A trapped atom with Weyl spin–orbit coupling

A spin-½ particle in three continuum dimensions has H = ½p² + ½r² + ½σ·p − 0.2σ·L, with Pauli matrices σ and ħ = m = 1. Enclose E, the second level of total angular momentum J = 3/2.

Bounds, including intermediate ones, are rounded outwards (lower ones down, upper ones up). Relative gaps and percentages come from the printed numbers.

The oscillator states (n, ℓ) in this sector have ℓ = 1 or 2, and energy 2n + ℓ + 3/2. On them σ·L = 1 and −3. The term in σ·p joins (n, 1) to (n, 2), with the squared element 0.25(n + 5/2), and (n, 2) to (n + 1, 1), with 0.25(n + 1). The sector is a chain with energies aᵢ and bonds bᵢ from i to i + 1:
i | n, ℓ | aᵢ | bᵢ²
0 | 0, 1 | 2.3 | 0.625
1 | 0, 2 | 4.1 | 0.25
2 | 1, 1 | 4.3 | 0.875
3 | 1, 2 | 6.1 | 0.5
4 | 2, 1 | 6.3 | 1.125
5 | 2, 2 | 8.1 | 0.75
6 | 3, 1 | 8.3 | 1.375
7 | 3, 2 | 10.1 | 1
8 | 4, 1 | 10.3 | 1.625
9 | 4, 2 | 12.1 | 1.25

Cutting the chain gives upper bounds. For lower bounds, Cauchy–Schwarz trades each bond b of the tail for shifts −w and −b²/w of its two sites. If the tail then stays above ε, there are at most as many levels below ε as negative pivots dᵢ = aᵢ − ε − bᵢ²/dᵢ₊₁.

Keep 4 sites, with w alternating between 0.21 and 0.27 from b₃ on. Site 4 becomes 6.3 − 0.27 − 0.5/0.21 ≥ 3.649, and site 5 becomes 8.1 − 0.21 − 1.125/0.27 ≥ 3.723. Every two sites these rise by 0.81 and 1.1. At ε = 3.640:
  d₃ = 2.46 − 0.21 ≈ 2.25
  d₂ = 0.66 − 0.875/2.25 ≈ 0.271111
  d₁ = 0.46 − 0.25/0.271111 ≈ −0.46213
  d₀ = −1.34 + 0.625/0.46213 ≈ 0.012
With one negative pivot, E ≥ 3.640. The plain cut at ε = 3.663 has
  d₃ = 2.437
  d₂ = 0.637 − 0.875/2.437 ≈ 0.27795
  d₁ = 0.437 − 0.25/0.27795 ≈ −0.4624
  d₀ = −1.363 + 0.625/0.4624 ≈ −0.011
With two negative pivots, E ≤ 3.663.

Keep 8 sites, with w alternating between 0.16 and 0.2 from b₇ on. Site 8 becomes 10.3 − 0.2 − 1/0.16 ≥ 3.85000000, and site 9 becomes 12.1 − 0.16 − 1.625/0.2 ≥ 3.81500000. Every two sites these rise by 0.44 and 0.75. At ε = 3.64095449:
  d₇ = 6.45904551 − 0.16 ≈ 6.2990455
  d₆ = 4.65904551 − 1.375/6.2990455 ≈ 4.44075847
  d₅ = 4.45904551 − 0.75/4.44075847 ≈ 4.290155442
  d₄ = 2.65904551 − 1.125/4.290155442 ≈ 2.3968172492
  d₃ = 2.45904551 − 0.5/2.3968172492 ≈ 2.25043552934
  d₂ = 0.65904551 − 0.875/2.25043552934 ≈ 0.27023188322
  d₁ = 0.45904551 − 0.25/0.27023188322 ≈ −0.4660858883
  d₀ = −1.34095449 + 0.625/0.4660858883 ≈ 0.000000076
With one negative pivot, E ≥ 3.64095449. The plain cut at ε = 3.64095462 has
  d₇ = 6.45904538
  d₆ = 4.65904538 − 1.375/6.45904538 ≈ 4.44616562
  d₅ = 4.45904538 − 0.75/4.44616562 ≈ 4.29036071
  d₄ = 2.65904538 − 1.125/4.29036071 ≈ 2.396829665
  d₃ = 2.45904538 − 0.5/2.396829665 ≈ 2.25043647996
  d₂ = 0.65904538 − 0.875/2.25043647996 ≈ 0.27023191746
  d₁ = 0.45904538 − 0.25/0.27023191746 ≈ −0.4660859011
  d₀ = −1.34095462 + 0.625/0.4660859011 ≈ −0.000000091
With two negative pivots, E ≤ 3.64095462.

In exact arithmetic, with gaps relative to the oscillator energy 1:
sites | first w | lower | upper | relative gap | seconds
2 | 0.86 | 3.49 | 4.40 | 0.91 | 0.03
3 | 0.4 | 3.63 | 3.89 | 0.26 | 0.03
4 | 0.21 | 3.640 | 3.663 | 0.023 | 0.03
5 | 0.27 | 3.6408 | 3.6432 | 0.0024 | 0.03
6 | 0.17 | 3.640953 | 3.641049 | 9.6e-5 | 0.04
8 | 0.16 | 3.64095449 | 3.64095462 | 1.3e-7 | 0.04
10 | 0.15 | 3.64095449890 | 3.64095449897 | 7.0e-11 | 0.03

The eigenstate's weights on sites 0 to 7 are about 0.0641, 0.1846, 0.6319, 0.1092, 0.0095, 5.8e-4, 2.2e-5 and 7.6e-7 (uncertified). Second-order perturbation theory from site 1 gives 4.1 + 0.625/1.8 − 0.25/0.2 ≈ 3.197, which is below the best lower bound by 44% of 1.

The lowest level at four values of J:
J | without σ·p | lower | upper
1/2 | 1.5 | 1.25410 | 1.25411
3/2 | 2.3 | 1.98656 | 1.98657
5/2 | 3.1 | 2.74137 | 2.74138
7/2 | 3.9 | 3.50842 | 3.50843
Of these, J = 1/2 is the lowest.